Going beyond T2′ by ruling out fractions of an electron

Example 1: the anion C₂H₅N₂O⁻ (SMILES CC([NH-])N=O) with its N4–O bond stretched to 2.50 Å, in the valence orbitals of 6-31G

The anion C₂H₅N₂O⁻ (SMILES CC([NH-])N=O, with its heavy atoms numbered from the left), with its N4–O bond stretched from 1.27 to 2.50 Å. Its nuclei are fixed at these points, in Å:
C1 −0.095 0.908 −1.748
C2 0.328 −0.017 −0.579
N3 −0.002 −1.351 −0.648
N4 0.157 0.778 0.64
O −0.385 −0.404 2.775
H6 −1.18 0.889 −1.838
H7 0.225 1.932 −1.559
H8 0.34 0.558 −2.687
H9 1.455 0.102 −0.481
H10 −0.24 −1.59 −1.615
We keep 30 electrons in 25 localized RHF/6-31G valence orbitals, freeze 10 core electrons and leave out everything beyond the span of the intrinsic atomic orbitals (built on a minimal ANO-RCC basis). They are 15 filled and 10 empty valence.

H is the Hamiltonian in these orbitals, defined by its integrals rounded to doubles, and E₀ is its lowest singlet energy, in this finite basis and not the continuum. Energies are in millihartree, measured from the Hartree–Fock energy, rounded to −261.89930 hartree. Hartree–Fock means the solution that our iterations reach, which need not be the lowest. Bounds are proved, rounding errors included, and other numbers are only computed. The bounds are rounded outwards, and the windows between them come from the printed numbers, as do percentages. A solve can stop short of its optimum, usually by under 0.1 millihartree, so two solves of the same program can differ slightly.

A lower bound L comes from a semidefinite program that writes H − L as a sum of squares, plus terms that vanish at this electron number and spin. The P, Q and G conditions supply the squares O†O in which O is a sum of terms a_p a_q (P), of terms a†_p a†_q (Q), or of terms a†_p a_q and a constant (G). The T2′ condition supplies (C + u)†(C + u) + (C + v)(C + v)†, whose three-body parts cancel. Here C is a sum of cubic terms a†_p a_q a_r, and u and v are sums of single annihilators. We use the doublet part of T2′, in which C has spin ½ and is a sum of terms E_pq a_r, where E_pq = a†_p↑ a_q↑ + a†_p↓ a_q↓. The dual program minimizes the energy over one- and two-electron density matrices that give the vanishing terms a zero mean and no allowed square a negative one. No real state need have these relaxed density matrices.

An upper bound comes from a trial state, for which we try two or more choices of orbitals and starting point, suggested by a rough solve with T2′, and keep the most promising. Apart from the bound, we compute the state's second-order perturbation correction, from a random sample of its terms if there are too many to sum. After the rough solve, each solve starts near the trial state's density matrices or from an earlier solution, so a relaxed value that hardly affects the lower bound can stay too close to the trial state's.

A selected-CI trial state of about 1 million determinants in localized orbitals gives E₀ ≤ −360.5, and second-order perturbation theory would lower its energy by 3.6. P, Q and G give E₀ ≥ −510.2, so the window between the bounds is 149.7 wide. Adding T2′ gives E₀ ≥ −396.7, a window of 36.2. The rest of T2′, and the T1 condition, whose C is a sum of terms a_p a_q a_r, would together add 4.2.

To see what the relaxed density matrices of T2′ still get wrong, we recombine the orbitals into orthonormal ones that each lie on one atom. An arrow gives the neighbour that a hybrid points to.
number | orbital | occupation in the trial state | relaxed
1 | sp(C1→C2) | 1.08 | 1.06
2 | sp(C2→C1) | 0.96 | 0.97
3 | sp(C1→H6) | 1.09 | 1.10
4 | s(H6) | 0.91 | 0.91
5 | sp(C1→H7) | 1.08 | 1.09
6 | s(H7) | 0.92 | 0.91
7 | sp(C1→H8) | 1.08 | 1.08
8 | s(H8) | 0.92 | 0.92
9 | sp(C2→N3) | 0.99 | 0.96
10 | sp(N3→C2) | 1.01 | 1.06
11 | sp(C2→N4) | 0.90 | 0.93
12 | sp(N4→C2) | 1.18 | 1.14
13 | sp(C2→H9) | 1.04 | 1.05
14 | s(H9) | 0.99 | 0.94
15 | sp(N3) | 1.94 | 1.94
16 | p(N3) | 1.80 | 1.57
17 | sp(N3→H10) | 1.09 | 1.12
18 | s(H10) | 0.90 | 0.87
19 | s(N4) | 1.98 | 1.97
20 | p(N4) | 0.98 | 1.04
21 | s(O) | 2.00 | 2.00
22 | p(O) | 1.00 | 1.86
23 | p′(O) | 2.00 | 1.29
24 | p′(N4) | 1.10 | 1.07
25 | p′′(O) | 1.06 | 1.16

The number N_A of electrons in any set A of these orbitals has integer eigenvalues, so (N_A − k)(N_A − k − 1) ≥ 0 for every integer k. If N_A has the mean k + f, with 0 ≤ f < 1, this says that its variance is at least f(1 − f). That is a condition on the two-electron density matrix, but P, Q, G and T2′ don't always imply it. Where it fails, we let X be the sum of the most violated of these operators, and bound H − μX, which lies below H for μ ≥ 0. The bound is concave in μ, and its slope is minus the relaxed mean of X. So the first slope limits the gain, and the best μ is where that mean changes sign. We round the largest possible gains up.

Each of up to four rounds tests one or more sets that hold all the orbitals of an atom or a fragment. Later rounds skip those that were far from violated, but always keep the tightest. Each round also runs a local search over all sets from 300 random starts, but we list and use the set that this finds only if it is violated by at least 0.01, and by 15% more than the others. We start at the μ whose largest possible gain is about 45% of the distance from the bound to the trial energy with its second-order correction, and choose up to five more from the results so far and the distance that is left.

Round 1.
set | mean and variance in the trial state | relaxed | relaxed variance − f(1 − f)
A1 = {21–23, 25}, on O | 6.059, 0.068 | 6.309, 0.044 | 0.044 − 0.309·0.691 = −0.170
A2 = {1, 3, 5, 7}, on C1 | 4.333, 1.399 | 4.329, 1.376 | 1.376 − 0.329·0.671 = 1.155
A3 = {2, 9, 11, 13}, on C2 | 3.891, 1.411 | 3.903, 1.383 | 1.383 − 0.903·0.097 = 1.295
A4 = {10, 15–17}, on N3 | 5.845, 0.884 | 5.684, 0.886 | 0.886 − 0.684·0.316 = 0.670
A5 = {12, 19, 20, 24}, on N4 | 5.234, 0.518 | 5.220, 0.492 | 0.492 − 0.220·0.780 = 0.320
Take X = (N_A1 − 6)(N_A1 − 7), whose relaxed mean is −0.170.
μ | largest possible gain | E₀ ≥ | gain | relaxed mean of N_A1 | of X
86 | 14.7 | −384.0 | 12.7 | 6.24 | −0.121
170 | 28.9 | −377.5 | 19.2 | 6.13 | −0.022
210 | 35.7 | −377.8 | 18.9 | 6.07 | 0.044
190 | 32.3 | −377.3 | 19.4 | 6.10 | 0.009
We keep μ = 190, which leaves a window of 16.8.

Round 2, keeping what we have subtracted so far.
set | mean and variance in the trial state | relaxed | relaxed variance − f(1 − f)
A1 | 6.059, 0.068 | 6.097, 0.097 | 0.097 − 0.097·0.903 = 0.009
Too little violation is left in these sets to be worth another round.

So the best try gives −377.3 ≤ E₀ ≤ −360.5, and these inequalities have closed 54% of the window that T2′ left.

Example 2: AlN²⁺ at 3.95 Å (singlet), in 6-31G

The definitions and methods carry over from above, with every symbol now referring to this example.

AlN²⁺, with its nuclei 3.95 Å apart along z. We keep 6 electrons in 16 localized RHF/6-31G orbitals, and freeze 12 core electrons. They are 3 filled, 5 empty valence and 8 outer.

Energies are in millihartree, measured from the Hartree–Fock energy, rounded to −295.26939 hartree.

A selected-CI trial state of about 20,000 determinants in localized orbitals gives E₀ ≤ −116.8, and second-order perturbation theory would lower its energy by less than 0.01. P, Q and G give E₀ ≥ −166.8, so the window between the bounds is 50.0 wide. Adding T2′ gives E₀ ≥ −147.7, a window of 30.9. The rest of T2′, and the T1 condition, whose C is a sum of terms a_p a_q a_r, would together add 7.8.

To see what the relaxed density matrices of T2′ still get wrong, we recombine the orbitals into orthonormal ones that each lie on one atom. Outer orbitals lie beyond the valence shells.
number | orbital | occupation in the trial state | relaxed
1 | s(Al) | 1.88 | 1.44
2 | s(N) | 1.96 | 1.96
3 | px(N) | 0.34 | 0.53
4 | pz(Al) | 0.04 | 0.07
5 | py(Al) | 0.03 | 0.06
6 | px(Al) | 0.03 | 0.06
7 | pz(N) | 1.37 | 1.28
8 | py(N) | 0.32 | 0.55
9–12 | outer(Al) | 0.01 | 0.02
13–16 | outer(N) | 0.02 | 0.02

Round 1.
set | mean and variance in the trial state | relaxed | relaxed variance − f(1 − f)
A1 = {1, 4–6, 9–12}, on Al | 2.002, 0.004 | 1.650, 0.023 | 0.023 − 0.650·0.350 = −0.204
Take X = (N_A1 − 1)(N_A1 − 2), whose relaxed mean is −0.204.
μ | largest possible gain | E₀ ≥ | gain | relaxed mean of N_A1 | of X
68 | 13.9 | −135.1 | 12.6 | 1.71 | −0.160
140 | 28.6 | −126.3 | 21.4 | 1.81 | −0.069
230 | 47.0 | −129.2 | 18.5 | 1.89 | 0.191
200 | 40.8 | −125.9 | 21.8 | 1.88 | 0.058
170 | 34.7 | −125.1 | 22.6 | 1.86 | −0.008
We keep μ = 170, which leaves a window of 8.3.

Round 2, keeping what we have subtracted so far.
set | mean and variance in the trial state | relaxed | relaxed variance − f(1 − f)
A1 | 2.002, 0.004 | 1.859, 0.113 | 0.113 − 0.859·0.141 = −0.008
Too little violation is left in these sets to be worth another round.

So the best try gives −125.1 ≤ E₀ ≤ −116.8, and these inequalities have closed 73% of the window that T2′ left.